Weighted cluster bounds for the t–J model on the hexagonal close-packed lattice at n = 3/4

Spin-½ electrons move on an infinite three-dimensional lattice with sites A and B in each cell, and the operators c are projected so that no site is doubly occupied. Each cell's bonds, with the far end's cell offset in brackets, are of two types:
  α: A–B, B–A(1,0,0), B–A(0,1,0), B–A(0,0,1), B–A(1,0,1), B–A(0,1,1)
  β: A–A(1,0,0), B–B(1,0,0), A–A(0,1,0), B–B(0,1,0), A–A(1,−1,0), B–B(1,−1,0)
Each site has twelve bonds.

  H = Σ_bonds [−t T_ij + J(S_i·S_j − (1/4) n_i n_j)],

with T_ij = Σ_σ (c†_iσ c_jσ + h.c.), n_i = n_i↑ + n_i↓ and S_i the spin at i. Here t = 1 and J = 0.4. There are n = 3/4 electrons per site, or 3/2 per cell, and e is the ground-state energy per site. How well do clusters of 2 to 10 sites bound e from below?

Bounds are rounded outwards (lower ones down, upper ones up), and a tiny safety margin can shift even round values. Unless stated otherwise, gaps and percentages come from the printed numbers.

Single bonds. Sharing each site's terms equally among its bonds writes H − μ Σ n_i, with μ = 7.2, as a sum of two-site operators h.
  α, 6 per cell: h = −T_12 + 0.4 S_1·S_2 − 0.1 n_1 n_2 − 0.6(n_1 + n_2). With N = 0 to 2 electrons the lowest levels are 0, −1.6 and −1.6.
  β, 6 per cell: the same h as α.
A cell has ⟨Σ n_i⟩ = 1.5, so e ≥ [6 × (−1.6) + 6 × (−1.6) + 7.2 × 1.5]/2 = −4.2000.

Upper bounds come from trial states. Uncorrelated sites, filled at random, have energy −0.3375. A Fermi sea with one fixed spin direction on each site (hardly any net spin) gives e ≤ −1.1055. Separate rods holding 13/24 of the bonds, in matrix-product states of bond dimension 120, give e ≤ −1.2859. A gap is the distance from a lower bound to −1.2859, relative to the energy −0.3375 + 1.2859 = 0.9484 gained over the uncorrelated sites.

Anderson's clusters. Averaging a ground state over the lattice's symmetries keeps its energy and gives equivalent terms equal means. All sites are equivalent. So if a cluster operator h has the same total coefficient, for each type of term, as one cell of H − μ Σ n_i, then 2e − 1.5μ = ⟨h⟩, which is at least the lowest level λ of h over all sectors of particle number and Sᶻ. Each bound has its own best μ, and a cluster's means refer to a mixture of the lowest states of h with the right density. The table gives the lower bound on e when each total is shared equally, and when the shares are optimized. Sites are named by position, so B100 is site B of cell (1,0,0).
row | sites | shape | bonds | largest sector | equal weights | optimized | gap | seconds
(a) | A000 B000 A010 | triangle | 2α 1β | 6 | −4.0030 | −3.9751 | 284% | <0.1
(b) | A000 B000 A010 A100 | complete graph | 3α 3β | 12 | −2.8001 | −2.8001 | 160% | <0.1
(c) | B000 A001 B001 A011 A101 | seven triangles | 6α 3β | 30 | −2.8573 | −2.5687 | 135% | <0.1
(d) | B000 A010 B010 A100 B100 A110 | eight triangles | 6α 6β | 90 | −2.5014 | −2.5014 | 128% | <0.1
(e) | A011 B100 A101 B101 A111 A201 | eight triangles | 6α 5β | 90 | −2.6483 | −2.4597 | 124% | 0.2
(f) | A000 B000 A010 B010 A100 B100 A110 | eleven triangles | 7α 8β | 210 | −2.5212 | −2.4030 | 118% | 0.7
(g) | A021 B110 A111 B111 A121 A201 A211 | nine triangles | 6α 7β | 210 | −2.5924 | −2.4116 | 119% | 0.5
(h) | A000 B000 A010 B010 A100 B100 A110 B110 | 14 triangles | 8α 10β | 560 | −2.4597 | −2.3584 | 113% | 0.8
(i) | A010 B010 A020 A100 B100 A110 B110 A200 | 13 triangles | 7α 10β | 560 | −2.6627 | −2.3613 | 113% | 2
(j) | B000 B001 B010 A011 B011 B100 A101 B101 A111 | 15 triangles | 12α 9β | 1680 | −2.4605 | −2.4102 | 119% | 1
(k) | A011 B011 B100 A101 B101 A111 B111 A201 A211 | 15 triangles | 10α 10β | 1680 | −2.4537 | −2.2685 | 104% | 4
(l) | B000 A001 B001 B010 A011 B011 B100 A101 B101 A111 | 20 triangles | 14α 11β | 4200 | −2.3786 | −2.2414 | 101% | 6
(m) | B010 A011 B011 A021 B100 A101 B101 B110 A111 A201 | 20 triangles | 13α 11β | 4200 | −2.4324 | −2.2180 | 98% | 14
With equal weights (c), (f), (g), (i) and (j) each lose to some smaller cluster. Optimized, (h) with 8 sites beats every equal-weight row. At equal size, optimized (e) beats (d), (k) beats (j) and (m) beats (l) despite having fewer bonds.

Number the sites as listed, from 1. Row (a) has bonds α 12 23, β 13. Its optimized weights, at μ = 9.9, round to
  h = −6(T_12 + T_23)/2 − 6 T_13 + 2.4(S_1·S_2 + S_2·S_3)/2 + 2.4 S_1·S_3 − 0.6(n_1 n_2 + n_2 n_3)/2 − 0.6 n_1 n_3 − 14.4(n_1 + n_3)/2 − 5.4 n_2.
With 0, 1, 2, … electrons the lowest levels are about 0.00, −15.06, −22.800, −22.800. The proved minimum gives e ≥ [−22.8001 + 9.9 × 1.5]/2 ≥ −3.9751.

Row (c) has bonds α 12 14 15 23 34 35, β 24 25 45. Its optimized weights, at μ = 5.87, round to
  h = −6(T_12 + T_14 + T_15 + T_23 + T_34 + T_35)/6 − 6(T_24 + T_25 + T_45)/3 + 2.4(S_1·S_2 + S_1·S_4 + S_1·S_5 + S_2·S_3 + S_3·S_4 + S_3·S_5)/6 + 2.4(S_2·S_4 + S_2·S_5 + S_4·S_5)/3 − 0.6(n_1 n_2 + n_1 n_4 + n_1 n_5 + n_2 n_3 + n_3 n_4 + n_3 n_5)/6 − 0.6(n_2 n_4 + n_2 n_5 + n_4 n_5)/3 − 1.78(n_1 + n_3)/2 − 9.96(n_2 + n_4 + n_5)/3.
The levels are about 0.00, −8.15, −13.34, −13.944, −13.942, −13.940. The proved minimum gives e ≥ [−13.9439 + 5.87 × 1.5]/2 ≥ −2.5695. A separate certificate, not shown, has less rounded coefficients, and its own minimum over all particle numbers gives −2.5687.

Row (e) has bonds α 23 25 26 34 45 46, β 13 15 35 36 56. Its optimized weights, at μ = 4.79, round to
  h = −4.41(T_23 + T_25 + T_34 + T_45)/4 − 1.59(T_26 + T_46)/2 − 1.98(T_13 + T_15)/2 − 1.27 T_35 − 2.75(T_36 + T_56)/2 + 2.06(S_2·S_3 + S_2·S_5 + S_3·S_4 + S_4·S_5)/4 + 0.34(S_2·S_6 + S_4·S_6)/2 + 0.79(S_1·S_3 + S_1·S_5)/2 + 0.44 S_3·S_5 + 1.17(S_3·S_6 + S_5·S_6)/2 + 0.21(n_2 n_3 + n_2 n_5 + n_3 n_4 + n_4 n_5)/4 − 0.81(n_2 n_6 + n_4 n_6)/2 − 0.53(n_1 n_3 + n_1 n_5)/2 + 1.39 n_3 n_5 − 1.46(n_3 n_6 + n_5 n_6)/2 − 0.24 n_1 − 2.03(n_2 + n_4)/2 − 6.9(n_3 + n_5)/2 − 0.41 n_6.
The levels are about 0.00, −6.78, −10.98, −11.56, −12.106, −12.107, −12.101. The proved minimum gives e ≥ [−12.1066 + 4.79 × 1.5]/2 = −2.4608. A separate certificate with less rounded coefficients gives −2.4597.

Row (h) has bonds α 12 23 25 34 47 56 67 78, β 13 15 24 26 35 37 46 48 57 68. In its certificate, at μ = 3.29, h is the sum over rows of the coefficient times the average of the operators.
operators | equal share | mean at equal shares (uncertified) | optimized coefficient, rounded
T_ij on α bonds, total −6:
  T_12, T_78 | 1/4 | 0.48 | −0.66
  T_23, T_25, T_47, T_67 | 1/2 | 0.34 | −3.51
  T_34, T_56 | 1/4 | 0.27 | −1.83
T_ij on β bonds, total −6:
  T_13, T_15, T_48, T_68 | 2/5 | 0.31 | −1.15
  T_24, T_26, T_37, T_57 | 2/5 | 0.30 | −3.05
  T_35, T_46 | 1/5 | 0.02 | −1.8
S_i·S_j on α bonds, total 2.4:
  S_1·S_2, S_7·S_8 | 1/4 | −0.32 | 0.8
  S_2·S_3, S_2·S_5, S_4·S_7, S_6·S_7 | 1/2 | −0.07 | 1.13
  S_3·S_4, S_5·S_6 | 1/4 | −0.34 | 0.47
n_i n_j on α bonds, total −0.6:
  n_1 n_2, n_7 n_8 | 1/4 | 0.47 | 0.91
  n_2 n_3, n_2 n_5, n_4 n_7, n_6 n_7 | 1/2 | 0.51 | −0.33
  n_3 n_4, n_5 n_6 | 1/4 | 0.60 | −1.18
S_i·S_j on β bonds, total 2.4:
  S_1·S_3, S_1·S_5, S_4·S_8, S_6·S_8 | 2/5 | −0.08 | 0.92
  S_2·S_4, S_2·S_6, S_3·S_7, S_5·S_7 | 2/5 | −0.03 | 0.97
  S_3·S_5, S_4·S_6 | 1/5 | −0.18 | 0.51
n_i n_j on β bonds, total −0.6:
  n_1 n_3, n_1 n_5, n_4 n_8, n_6 n_8 | 2/5 | 0.57 | 1.34
  n_2 n_4, n_2 n_6, n_3 n_7, n_5 n_7 | 2/5 | 0.50 | −1.92
  n_3 n_5, n_4 n_6 | 1/5 | 0.61 | −0.02
n_i, total −6.58:
  n_1, n_8 | 1/4 | 0.75 | −2.62
  n_2, n_7 | 1/4 | 0.68 | −1.52
  n_3, n_4, n_5, n_6 | 1/2 | 0.79 | −2.44
The levels are about 0.00, −4.15, −7.41, −8.63, −9.58, −9.651, −9.652, −9.655, −8.89. The proved minimum gives e ≥ [−9.6550 + 3.29 × 1.5]/2 = −2.3600. A separate certificate with less rounded coefficients gives −2.3584. Equal weights let ⟨T_13⟩ exceed ⟨T_35⟩ by 0.29, and the optimum brings both to about 0.25.

Reweighting (h) gains 0.1013, or 8.6% of its gap at equal weights. By the unrounded bounds of separate runs, reweighting only T_ij gives 53% of that gain, only S_i·S_j gives 29%, only n_i n_j gives 22% and only n_i gives 12%. Reweighting all but T_ij gives 49%, all but S_i·S_j gives 96%, all but n_i n_j gives 88% and all but n_i gives 98%.

The gap 1.0725 of (h) splits among the terms of H by the difference of their uncertified means:
term | coefficient per site | mean in the bound | in the best trial state | part of the gap
T_ij on α bonds | −3 | 0.3294 | 0.1110 | 0.6552
T_ij on β bonds | −3 | 0.2486 | 0.1655 | 0.2493
S_i·S_j on α bonds | 1.2 | −0.1545 | −0.0333 | 0.1454
n_i n_j on α bonds | −0.3 | 0.5336 | 0.5539 | −0.0061
S_i·S_j on β bonds | 1.2 | −0.0977 | −0.0707 | 0.0324
n_i n_j on β bonds | −0.3 | 0.5388 | 0.5515 | −0.0038
These approximate parts add up to 1.0724.

Result: −2.2180 ≤ e ≤ −1.2859, a gap of 98%. The lower bound comes from row (m), by a separate certificate that is not shown. The best mean-field energy found, −1.1055, is too high by 0.1804 to 1.1125.